CH₃⁸⁺ as a long rectangle, lowest π state: a two-sided bound from Temple's inequality, with the next level bounded by Sturmians

An electron moves around these fixed nuclei, with positions (x, y, z) in bohr:
  1: charge 6 at (0.007, 0.004, 0)
  2: charge 1 at (0.007, −0.396, 0)
  3: charge 1 at (−0.793, 0.004, 0)
  4: charge 1 at (−0.793, −0.396, 0)
E is the lowest level that is odd in z. In atomic units, without the constant repulsion between the nuclei, H = −∇²/2 + V, where V is the sum over the nuclei of −(charge)/(distance from the nucleus). The lowest such state is χ = z times a positive function, as it has no nodes beyond those that its symmetry forces. Since ∇²χ = 0, ∇²(χf) = χΔf, where Δf = ∇²f + 2∇χ·∇f/χ.
A variational calculation with many Gaussians gives E ≈ −7.920 (computed). It guides the search, but the proof does not rely on it. The task is to bound E from both sides, without a basis set. Proved bounds are rounded outwards at each step, and the window comes from the printed bounds.

Let E₁ be the next level among states that are odd in z, as the lowest one is. On these states (H − E)(H − E₁) ≥ 0, as no level lies between. For a trial state with mean ⟨H⟩ < E₁ and variance σ² = ⟨H²⟩ − ⟨H⟩², that gives
  ⟨H⟩ − σ²/(E₁ − ⟨H⟩) ≤ E ≤ ⟨H⟩ (Temple's inequality).
E₁ may be replaced by a proved lower bound that is still above ⟨H⟩, but not by a variational estimate, which is too high. So first bound E₁ from below.

Let T = (k² − ∇²)/2. By the Birman–Schwinger principle, H has as many levels below −k²/2 as −kT⁻¹V has eigenvalues above k. For one nucleus of charge Z, that operator's eigenvalues are Z/n, and its eigenfunctions are the Sturmians of shell n, which are hydrogen-like orbitals that all have the exponent k. Keep the shells n ≤ N on each nucleus, and raise its other eigenvalues to Z/(N + 1). In the inner product ⟨f|T|g⟩, that gives
  −kT⁻¹V ≤ C + F,
where the number C is the sum of Z/(N + 1) over the nuclei, and F is the sum of Z(1/n − 1/(N + 1)) times the projection on each shell that is kept. F has finite rank, so its eigenvalues are those of a small matrix of the Sturmians' overlaps. These are polynomials times exponentials, such as (1 + kR) exp(−kR) for two 1s Sturmians a distance R apart. If C plus F's second largest eigenvalue on these states is at most k, then E₁ ≥ −k²/2. Here are the smallest such k, rounded up, as shells are added:
  N | size of the matrix | C | k | F's two largest eigenvalues | −k²/2, rounded down
  2 | 4 | 3.000 | 3.23 | 1.180, 0.227 | −5.3
  3 | 16 | 2.250 | 3.04 | 1.890, 0.784 | −4.7
At k = 3.04, the condition was verified in interval arithmetic, which proves E₁ ≥ −4.7.

Terms that are alike share a coefficient, and are written as sums:
  Σ is over all the nuclei
  Σ_B is over nucleus 2
  Σ_D is over nucleus 4
  Σ_K is over the pair (1, 2), 0.40 apart
  Σ_L is over the pair (3, 4), 0.40 apart
  Σ_N is over the pair (2, 4), 0.80 apart
  Σ_O is over the pair (1, 4), 0.89 apart
Inside a sum, a is the electron's distance from the first nucleus and b from the second. So |∇a| = 1 and Δa = 4/a, and c = ∇a·∇b is the cosine of the angle between the directions to the two nuclei. Also r² = x² + y² + z².

Now take ψ = χP, with P a combination of Slater-like functions, so that Hψ = χ(VP − ΔP/2). The variance is the mean square of Hψ/ψ − ⟨H⟩, the deviation of the local energy. The tables of regions show where that is large, but do not steer the search. Each round scans a fixed list of functions, with exponents and constants sized from the variational calculation, skipping any that are nearly combinations of those in use. Of the candidates that do not raise ⟨H⟩ too far, it keeps the one that gives the least σ². The others shown are sampled afterwards, favouring a low σ² or ⟨H⟩ but leaving out near-ties with the one kept. These rounds are only computed, and the last state is then treated rigorously.

Using the computed E, draw an exponent at random near 0.9√(−2E), and round it. Start with equal orbitals on all the nuclei, P = Σ(exp(−3.7a)).
Then ⟨H⟩ ≈ −6.74 and σ² ≈ 13. Temple's correction is about 13/2.0 ≈ 6.5.

Round 1. The variance comes from these regions:
  region | probability | share of σ² | mean deviation there
  within 0.1 of nucleus 2 | under 0.5% | 3% | 41
  within 0.1 of nucleus 3 | under 0.5% | 3% | 47
  within 0.1 of nucleus 4 | under 0.5% | 4% | 48
  over 1 from every nucleus | 11% | 1% | −0.9
  elsewhere | 89% | 89% | 0.1
Some of the candidates have these Laplacians:
  f = Σ_O(exp(−2.96a − 0.74b)), Δf = Σ_O((−11.84/a − 2.96/b + 0.5476(17 + 8c)) exp(−2.96a − 0.74b)).
  f = Σ_D(exp(−6a)), Δf = Σ_D((36 − 24/a) exp(−6a)).
  f = Σ_O((a + b) exp(−1.85a − 1.85b)), Δf = Σ_O((4/a − 7.4(a + b)/a + 4/b − 7.4(a + b)/b − 7.4(1 + c) + 6.845(1 + c)(a + b)) exp(−1.85a − 1.85b)).
  f = Σ_N(exp(−2.96a − 0.74b)), Δf = Σ_N((−11.84/a − 2.96/b + 0.5476(17 + 8c)) exp(−2.96a − 0.74b)).
  f = Σ_O((b² − a²) exp(−6b)), Δf = Σ_O((24a²/b − 48b − 36a² + 24ac + 36b²) exp(−6b)).
  f = Σ_N((a² − b²) exp(−10a)), Δf = Σ_N((−80a + 40b²/a + 100a² − 100b² + 40bc) exp(−10a)).
With the coefficients that minimize σ² for each of the 90 candidates, the results include:
  function | its coefficient | ⟨H⟩ | σ²
  Σ_O(exp(−2.96a − 0.74b)) | 97 | −7.884 | 0.299
  Σ_D(exp(−6a)) | −0.90 | −6.982 | 9.67
  Σ_O((a + b) exp(−1.85a − 1.85b)) | 24 | −6.859 | 4.03
  Σ_N(exp(−2.96a − 0.74b)) | 2.6 | −6.933 | 10.9
  Σ_O((b² − a²) exp(−6b)) | 0.99 | −6.988 | 9.84
  Σ_N((a² − b²) exp(−10a)) | 0.97 | −6.747 | 11.8
Keep Σ_O(exp(−2.96a − 0.74b)). Rounded, P = Σ(exp(−3.7a)) + 100 Σ_O(exp(−2.96a − 0.74b)).
Then ⟨H⟩ ≈ −7.884 and σ² ≈ 0.30. Temple's correction is about 0.30/3.2 ≈ 0.094.

Round 2. The variance comes from these regions:
  region | probability | share of σ² | mean deviation there
  within 0.1 of nucleus 2 | under 0.5% | 2% | −7
  within 0.1 of nucleus 4 | under 0.5% | 1% | 11
  over 1 from every nucleus | 11% | 2% | 0.23
  elsewhere | 89% | 95% | within ±0.05
Some of the candidates have these Laplacians:
  f = Σ_O(exp(−1.85a − 1.85b)), Δf = Σ_O((−7.4/a − 7.4/b + 6.845(1 + c)) exp(−1.85a − 1.85b)).
  f = Σ_N(exp(−3.7b)/(0.5 + a)), Δf = Σ_N((−14.8/(b(0.5 + a)) + 13.69/(0.5 + a) − 4/(a(0.5 + a)²) + 7.4c/(0.5 + a)² + 2/(0.5 + a)³) exp(−3.7b)).
  f = Σ_K(exp(−1.85a − 1.85b)), Δf = Σ_K((−7.4/a − 7.4/b + 6.845(1 + c)) exp(−1.85a − 1.85b)).
  f = r² exp(−3.7√(0.3 + r²)), Δf = (10 + 13.69r⁴/(0.3 + r²) + 3.7r⁴/((0.3 + r²)√(0.3 + r²)) − 33.3r²/√(0.3 + r²)) exp(−3.7√(0.3 + r²)).
  f = Σ_O(exp(−0.74a − 2.96b)), Δf = Σ_O((−2.96/a − 11.84/b + 0.5476(17 + 8c)) exp(−0.74a − 2.96b)).
  f = Σ_B(a exp(−10a)), Δf = Σ_B((4/a − 60 + 100a) exp(−10a)).
With the coefficients that minimize σ² for each of the 89 candidates, the results include:
  function | its coefficient | ⟨H⟩ | σ²
  Σ_O(exp(−1.85a − 1.85b)) | −9.8 | −7.913 | 0.107
  Σ_N(exp(−3.7b)/(0.5 + a)) | −2.0 | −7.891 | 0.212
  Σ_K(exp(−1.85a − 1.85b)) | 34 | −7.898 | 0.194
  r² exp(−3.7√(0.3 + r²)) | −5.2 | −7.887 | 0.288
  Σ_O(exp(−0.74a − 2.96b)) | −3.1 | −7.901 | 0.173
  Σ_B(a exp(−10a)) | 52 | −7.889 | 0.258
Keep Σ_O(exp(−1.85a − 1.85b)). Rounded, P = Σ(exp(−3.7a)) + 40 Σ_O(exp(−2.96a − 0.74b)) − 10 Σ_O(exp(−1.85a − 1.85b)).
Then ⟨H⟩ ≈ −7.912 and σ² ≈ 0.11. Temple's correction is about 0.11/3.2 ≈ 0.034.

Round 3. The variance comes from these regions:
  region | probability | share of σ² | mean deviation there
  within 0.1 of nucleus 1 | under 0.5% | 1% | 1.0
  within 0.1 of nucleus 3 | under 0.5% | 2% | 11
  over 1 from every nucleus | 11% | 6% | 0.22
  elsewhere | 89% | 91% | −0.03
Some of the candidates have these Laplacians:
  f = x exp(−3.7√(0.3 + r²))/(0.3 + r²), Δf = (−25.9x/((0.3 + r²)√(0.3 + r²)) − 14x/(0.3 + r²)² + 13.69r²x/(0.3 + r²)² + 18.5r²x/((0.3 + r²)²√(0.3 + r²)) + 8r²x/(0.3 + r²)³) exp(−3.7√(0.3 + r²)).
  f = x exp(−6√(0.3 + r²)), Δf = (36r²x/(0.3 + r²) + 6r²x/((0.3 + r²)√(0.3 + r²)) − 42x/√(0.3 + r²)) exp(−6√(0.3 + r²)).
With the coefficients that minimize σ² for each of the 88 candidates, the results include:
  function | its coefficient | ⟨H⟩ | σ²
  r² exp(−3.7√(0.3 + r²)) | −1.4 | −7.9141 | 0.101
  x exp(−3.7√(0.3 + r²))/(0.3 + r²) | 5.8 | −7.9154 | 0.0639
  x exp(−6√(0.3 + r²)) | 53 | −7.9153 | 0.0712
  Σ_K(exp(−1.85a − 1.85b)) | 2.9 | −7.9144 | 0.0763
Keep x exp(−3.7√(0.3 + r²))/(0.3 + r²). Rounded, P = Σ(exp(−3.7a)) + 46 Σ_O(exp(−2.96a − 0.74b)) − 10 Σ_O(exp(−1.85a − 1.85b)) + 6x exp(−3.7√(0.3 + r²))/(0.3 + r²).
Then ⟨H⟩ ≈ −7.915 and σ² ≈ 0.064. Temple's correction is about 0.064/3.2 ≈ 0.020.

Round 4. The variance comes from these regions:
  region | probability | share of σ² | mean deviation there
  within 0.1 of nucleus 1 | under 0.5% | 1% | 0.7
  within 0.1 of nucleus 2 | under 0.5% | 1% | −2.8
  within 0.1 of nucleus 3 | under 0.5% | 3% | 9
  within 0.1 of nucleus 4 | under 0.5% | 1% | 7
  in between | 89% | 83% | −0.03
  over 1 from every nucleus | 11% | 11% | 0.24
Some of the candidates have these Laplacians:
  f = Σ_O((a + b)² exp(−1.85a − 1.85b)), Δf = Σ_O((8(a + b)/a − 7.4(a + b)²/a + 8(a + b)/b − 7.4(a + b)²/b + 4(1 + c) − 14.8(1 + c)(a + b) + 6.845(1 + c)(a + b)²) exp(−1.85a − 1.85b)).
  f = Σ_K(exp(−3.7b)/(2 + a)), Δf = Σ_K((−14.8/(b(2 + a)) + 13.69/(2 + a) − 4/(a(2 + a)²) + 7.4c/(2 + a)² + 2/(2 + a)³) exp(−3.7b)).
With the coefficients that minimize σ² for each of the 87 candidates, the results include:
  function | its coefficient | ⟨H⟩ | σ²
  x exp(−6√(0.3 + r²)) | −140 | −7.9154 | 0.0563
  Σ_O((a + b)² exp(−1.85a − 1.85b)) | −0.37 | −7.9174 | 0.0573
  Σ_K(exp(−1.85a − 1.85b)) | 3.0 | −7.9159 | 0.0415
  Σ_K(exp(−3.7b)/(2 + a)) | 2.9 | −7.9162 | 0.0436
  r² exp(−3.7√(0.3 + r²)) | −2.3 | −7.9183 | 0.0530
Keep Σ_K(exp(−1.85a − 1.85b)). Rounded, P = Σ(exp(−3.7a)) + 56 Σ_O(exp(−2.96a − 0.74b)) − 11 Σ_O(exp(−1.85a − 1.85b)) + 7x exp(−3.7√(0.3 + r²))/(0.3 + r²) + 3 Σ_K(exp(−1.85a − 1.85b)).
Then ⟨H⟩ ≈ −7.916 and σ² ≈ 0.042. Temple's correction is about 0.042/3.2 ≈ 0.013.

Round 5. The variance comes from these regions:
  region | probability | share of σ² | mean deviation there
  within 0.1 of nucleus 1 | under 0.5% | 2% | −0.6
  within 0.1 of nucleus 3 | under 0.5% | 1% | 5
  within 0.1 of nucleus 4 | under 0.5% | 1% | 4.2
  over 1 from every nucleus | 11% | 17% | 0.24
  elsewhere | 89% | 79% | −0.03
Some of the candidates have these Laplacians:
  f = Σ_L(ab exp(−3a − 3b)), Δf = Σ_L((4a/b + 4b/a − 6a(3 + c) − 6b(3 + c) + 2c + 18ab(1 + c)) exp(−3a − 3b)).
  f = Σ_O((b − a) exp(−3.7b)), Δf = Σ_O((−4/a + 4/b − 14.8(b − a)/b + 7.4(c − 1) + 13.69(b − a)) exp(−3.7b)).
  f = Σ_K((a + b)² exp(−1.85a − 1.85b)), Δf = Σ_K((8(a + b)/a − 7.4(a + b)²/a + 8(a + b)/b − 7.4(a + b)²/b + 4(1 + c) − 14.8(1 + c)(a + b) + 6.845(1 + c)(a + b)²) exp(−1.85a − 1.85b)).
With the coefficients that minimize σ² for each of the 86 candidates, the results include:
  function | its coefficient | ⟨H⟩ | σ²
  Σ_L(ab exp(−3a − 3b)) | 4.8 | −7.9160 | 0.0398
  Σ_O((b − a) exp(−3.7b)) | no gain (meaning under about 1%)
  Σ_K((a + b)² exp(−1.85a − 1.85b)) | −0.64 | −7.9190 | 0.0275
  r² exp(−3.7√(0.3 + r²)) | −3.3 | −7.9188 | 0.0289
Keep Σ_K((a + b)² exp(−1.85a − 1.85b)). Rounded, P = Σ(exp(−3.7a)) + 60 Σ_O(exp(−2.96a − 0.74b)) − 11 Σ_O(exp(−1.85a − 1.85b)) + 8x exp(−3.7√(0.3 + r²))/(0.3 + r²) + 3 Σ_K(exp(−1.85a − 1.85b)) − 0.6 Σ_K((a + b)² exp(−1.85a − 1.85b)).
Then ⟨H⟩ ≈ −7.9190 and σ² ≈ 0.028. Temple's correction is about 0.028/3.2 ≈ 0.0088.
One more round still finds a gain, but only five rounds were planned, so stop here.

For the last state kept, integration with interval arithmetic on boxes, with separate bounds at the nuclei and far away, gives −7.91967 ≤ ⟨H⟩ ≤ −7.91826 and σ² ≤ 0.0278. Temple's correction is at most 0.0278/3.21 ≤ 0.00867, which proves −7.92834 ≤ E ≤ −7.91826, a window of 0.010.